Density-matrix bounds for the pyrrolyl radical (C₄H₄N) as its C1–H1 and C4–H4 bonds stretch, (9e, 9o)

The model geometry is planar C2v, with these bond lengths in Å: C1–N, C4–N 1.33; C1–C2, C3–C4 1.44; C2–C3 1.36; C1–H1, C4–H4 1.07; C2–H2, C3–H3 1.07. Angles: N–C1–C2 111°, H1–C1–C2 127°, H2–C2–C1 126°. From there C1–H1 and C4–H4 are set to r = 0.9, 1.07, 1.3, 1.6, 1.8, 2.1 and 2.7 Å, the pieces moving rigidly. At each point H is the Coulomb Hamiltonian of 9 electrons in the 9 natural orbitals of a ²A₂ CASSCF/6-31G solution, with 13 inner orbitals (8 a₁, 5 b₂) kept full. This finite model is defined by its integrals in double precision, and its lower bounds say nothing about the continuum.

Orbitals at 1.07 Å (C2v labels; main atomic weights):
1 (a₁): σ(C1–H1, C4–H4); H1/H4 1s 42%, C1/C4 2p 36%
2 (b₂): σ(C1–H1, C4–H4); H1/H4 1s 44%, C1/C4 2p 42%
3 (b₁): π(C–N, C–C); C2/C3 2p 52%, C1/C4 2p 33%
4 (b₁): π(C–N, C–C); N 2p 43%, C2/C3 2p 42%
5 (a₂): π(C1–C2, C3–C4); C1/C4 2p 84%, C2/C3 2p 16%
6 (b₁): π*(C–N); C1/C4 2p 53%, N 2p 42%
7 (a₂): π*(C2–C3); C2/C3 2p 84%, C1/C4 2p 16%
8 (a₁): σ*(C1–H1, C4–H4); H1/H4 1s 55%, C1/C4 2s 23%
9 (b₂): σ*(C1–H1, C4–H4); H1/H4 1s 54%, C1/C4 2p 27%

E(r) is H's lowest doublet eigenvalue, in millihartree (mEh) from −208.081 hartree. The correlation energy will mean its depth below Φ, the high-spin determinant of these orbitals with most weight in that state. How do the lower bounds hold up along this path, and what do they prove about its shape?

Energy bounds are rounded outwards (lower ones down, upper ones up). The gaps and percentages that follow come from the printed numbers.

⟨H⟩ is linear in the one- and two-electron density matrices (the moments), so its minimum under conditions that every state obeys is a lower bound, here certified in interval arithmetic. The minimizing moments are called the optimum. With annihilators a, occupations n = a†a and their total N, ⟨B†B⟩ ≥ 0 for any linear combination B of monomials aa (D), a†a† (Q) or a†a (G). For aaa (T1) or a†aa (T2), the three-electron terms cancel in ⟨B†B + BB†⟩ ≥ 0. With S_z = S = 1/2, the sum rules are ⟨X(N↑ − 5)⟩ = ⟨X(N↓ − 4)⟩ = ⟨XS₊⟩ = 0 for X = 1 or a†a.

Full CI gives the trial state Ψ (²A₂), which is numerically exact, so the gaps below are the lower bounds' own slack.
r | natural occupations | weight of Φ | correlation energy | E ≤
0.9 Å | 1.99 1.99 1.93 1.89 1.01 0.09 0.07 0.01 0.01 | 0.88 | 96.0 | −37.914
1.07 Å | 1.98 1.98 1.93 1.89 1.01 0.09 0.07 0.02 0.02 | 0.87 | 105 | −105.856
1.3 Å | 1.96 1.96 1.93 1.89 1.01 0.09 0.07 0.04 0.04 | 0.86 | 122 | −67.930
1.6 Å | 1.93 1.91 1.91 1.89 1.01 0.10 0.09 0.09 0.08 | 0.81 | 150 | 31.676
1.8 Å | 1.93 1.88 1.85 1.85 1.01 0.16 0.14 0.10 0.08 | 0.75 | 176 | 92.494
2.1 Å | 1.93 1.88 1.71 1.70 1.01 0.31 0.28 0.10 0.08 | 0.62 | 227 | 159.810
2.7 Å | 1.93 1.88 1.34 1.33 1.01 0.68 0.65 0.11 0.08 | 0.32 | 360 | 215.89
At 2.7 Å, Φ is a poor reference. It may lie well above the Hartree–Fock determinant, which would make the relative gaps there look smaller.

Lower bounds, with each gap as a share of the correlation energy:
r | DQ | DQG | DQG+T1 | DQG+T1+T2
0.9 Å | −536 (519%) | −50.89 (14%) | −39.861 (2.0%) | −38.078 (0.17%)
1.07 Å | −1018 (869%) | −120.16 (14%) | −108.34 (2.4%) | −106.089 (0.22%)
1.3 Å | −1322 (1028%) | −84.11 (13%) | −71.68 (3.1%) | −68.308 (0.31%)
1.6 Å | −1414 (964%) | 12.64 (13%) | 25.18 (4.3%) | 31.009 (0.44%)
1.8 Å | −1395 (845%) | 71.1 (12%) | 83.86 (4.9%) | 91.576 (0.52%)
2.1 Å | −1325 (654%) | 134.7 (11%) | 148.31 (5.1%) | 158.402 (0.62%)
2.7 Å | −1173 (386%) | 187.8 (7.8%) | 202.85 (3.6%) | 213.72 (0.60%)
mean seconds | 0.9 | 1.1 | 2.6 | 23

Next is the DQG optimum, uncertified. An eigenvalue is the least value of a condition's mean square over B with coefficients of norm 1 (– if above −10⁻⁵). At 2.7 Å another doublet is so close that the optimum may resemble a mixture of states.
r | DQG gap | largest difference from Ψ's occupations | T1 eigenvalue | T2 eigenvalue | gap closed by T1
0.9 Å | 12.976 | 0.049 | −0.017 | −0.029 | 85%
1.07 Å | 14.304 | 0.052 | −0.018 | −0.030 | 83%
1.3 Å | 16.18 | 0.054 | −0.020 | −0.033 | 77%
1.6 Å | 19.036 | 0.056 | −0.025 | −0.037 | 66%
1.8 Å | 21.394 | 0.058 | −0.028 | −0.041 | 60%
2.1 Å | 25.11 | 0.064 | −0.041 | −0.060 | 54%
2.7 Å | 28.09 | 0.078 | −0.11 | −0.13 | 54%

At 1.07 Å, Ψ has the leading weights |222210000⟩ 0.875, |222111000⟩ 0.020, |221211000⟩ 0.014 (digits are occupations of that point's natural orbitals, in order). The DQG optimum violates T1, for example on orbitals 3, 4 [π(C–N, C–C)], 5 [π(C1–C2, C3–C4)] and 7 [π*(C2–C3)]. Take B₁ = a₇↑a₅↑a₄↓ and B₂ = a₇↑a₅↑a₃↓ (braces are anticommutators).
rounded mean of | Ψ | DQG
{B₁†, B₁} = n₄↓n₅↑n₇↑ + (1−n₄↓)(1−n₅↑)(1−n₇↑) = 1 − n₄↓ − n₅↑ − n₇↑ + n₄↓n₅↑ + n₄↓n₇↑ + n₅↑n₇↑ | 0.034 | 0.017
{B₂†, B₂} = n₃↓n₅↑n₇↑ + (1−n₃↓)(1−n₅↑)(1−n₇↑) | 0.030 | 0.014
{B₁†, B₂} = [n₅↑n₇↑ − (1−n₅↑)(1−n₇↑)]a†₄↓a₃↓ = −(1 − n₅↑ − n₇↑)a†₄↓a₃↓ | 0.030 | 0.021
In the last column the cross term's size exceeds the Cauchy–Schwarz limit √(0.017×0.014) = 0.015. For B = B₁ − B₂, ⟨B†B + BB†⟩ = 0.017 + 0.014 − 2×0.021 = −0.011, against 0.004 in Ψ. Alone, this 2×2 block gives E ≥ −120.03, closing 0.9% of the gap.

That optimum also violates T2, for example on orbitals 3, 4 [π(C–N, C–C)], 6 [π*(C–N)] and 7 [π*(C2–C3)]. Take B₁ = a†₆↑a₇↑a₄↓ and B₂ = a†₆↑a₇↑a₃↓.
rounded mean of | Ψ | DQG
{B₁†, B₁} = n₄↓(1−n₆↑)n₇↑ + (1−n₄↓)n₆↑(1−n₇↑) = n₆↑ − n₄↓n₆↑ + n₄↓n₇↑ − n₆↑n₇↑ | 0.053 | 0.037
{B₂†, B₂} = n₃↓(1−n₆↑)n₇↑ + (1−n₃↓)n₆↑(1−n₇↑) | 0.036 | 0.017
{B₁†, B₂} = [(1−n₆↑)n₇↑ − n₆↑(1−n₇↑)]a†₄↓a₃↓ = −(n₆↑ − n₇↑)a†₄↓a₃↓ | 0.041 | 0.033
In the last column the cross term's size exceeds the Cauchy–Schwarz limit √(0.037×0.017) = 0.025. For B = B₁ − B₂, ⟨B†B + BB†⟩ = 0.037 + 0.017 − 2×0.033 = −0.012, against 0.007 in Ψ. Alone, this 2×2 block gives E ≥ −120.04, closing 0.8% of the gap.

At 2.7 Å, where the DQG gap is largest in mEh, Ψ has the leading weights |222210000⟩ 0.317, |221111100⟩ 0.143, |221211000⟩ 0.072. The DQG optimum violates T1, for example on orbitals 3, 4 [σ(C1–H1, C4–H4)], 5 [π(C1–C2, C3–C4)] and 7 [σ*(C1–H1, C4–H4)]. Take B₁ = a₅↑a₄↓a₃↓ and B₂ = a₇↑a₅↓a₃↓.
rounded mean of | Ψ | DQG
{B₁†, B₁} = n₃↓n₄↓n₅↑ + (1−n₃↓)(1−n₄↓)(1−n₅↑) = 1 − n₃↓ − n₄↓ − n₅↑ + n₃↓n₄↓ + n₃↓n₅↑ + n₄↓n₅↑ | 0.423 | 0.451
{B₂†, B₂} = n₃↓n₅↓n₇↑ + (1−n₃↓)(1−n₅↓)(1−n₇↑) | 0.189 | 0.035
{B₁†, B₂} = [n₃↓ + (1−n₃↓)]a†₄↓a†₅↑a₇↑a₅↓ = a†₄↓a†₅↑a₇↑a₅↓ | −0.197 | −0.212
In the last column the cross term's size exceeds the Cauchy–Schwarz limit √(0.451×0.035) = 0.126. For B = B₁ + 2B₂, ⟨B†B + BB†⟩ = 0.451 + 4×0.035 − 4×0.212 = −0.257, against 0.391 in Ψ. Alone, this 2×2 block gains next to nothing.

That optimum also violates T2, for example on orbitals 3, 4 [σ(C1–H1, C4–H4)], 5 [π(C1–C2, C3–C4)] and 6 [σ*(C1–H1, C4–H4)]. Take B₁ = a†₅↓a₄↓a₃↓ and B₂ = a†₅↑a₆↑a₄↓.
rounded mean of | Ψ | DQG
{B₁†, B₁} = n₃↓n₄↓(1−n₅↓) + (1−n₃↓)(1−n₄↓)n₅↓ = n₅↓ + n₃↓n₄↓ − n₃↓n₅↓ − n₄↓n₅↓ | 0.419 | 0.469
{B₂†, B₂} = n₄↓(1−n₅↑)n₆↑ + (1−n₄↓)n₅↑(1−n₆↑) | 0.188 | 0.052
{B₁†, B₂} = −[n₄↓ + (1−n₄↓)]a†₃↓a†₅↑a₆↑a₅↓ = −a†₃↓a†₅↑a₆↑a₅↓ | −0.199 | −0.218
In the last column the cross term's size exceeds the Cauchy–Schwarz limit √(0.469×0.052) = 0.156. For B = B₁ + 2B₂, ⟨B†B + BB†⟩ = 0.469 + 4×0.052 − 4×0.218 = −0.195, against 0.375 in Ψ. Alone, this 2×2 block gains next to nothing.

One point's lower bound and another's upper bound enclose E(2.7 Å) − E(1.07 Å), which the trial energies put at 321.746.
conditions | at least | at most | width over that
DQG | 187.8 − (−105.856) = 293.656 | 215.89 − (−120.16) = 336.05 | 13%
DQG+T1 | 202.85 − (−105.856) = 308.706 | 215.89 − (−108.34) = 324.23 | 4.8%
DQG+T1+T2 | 213.72 − (−105.856) = 319.576 | 215.89 − (−106.089) = 321.979 | 0.75%
DQG proves that 1.07 Å is the lowest of these points in this orbital space, whereas DQ cannot rule out 0.9 Å, 1.3 Å, 1.6 Å, 1.8 Å, 2.1 Å or 2.7 Å.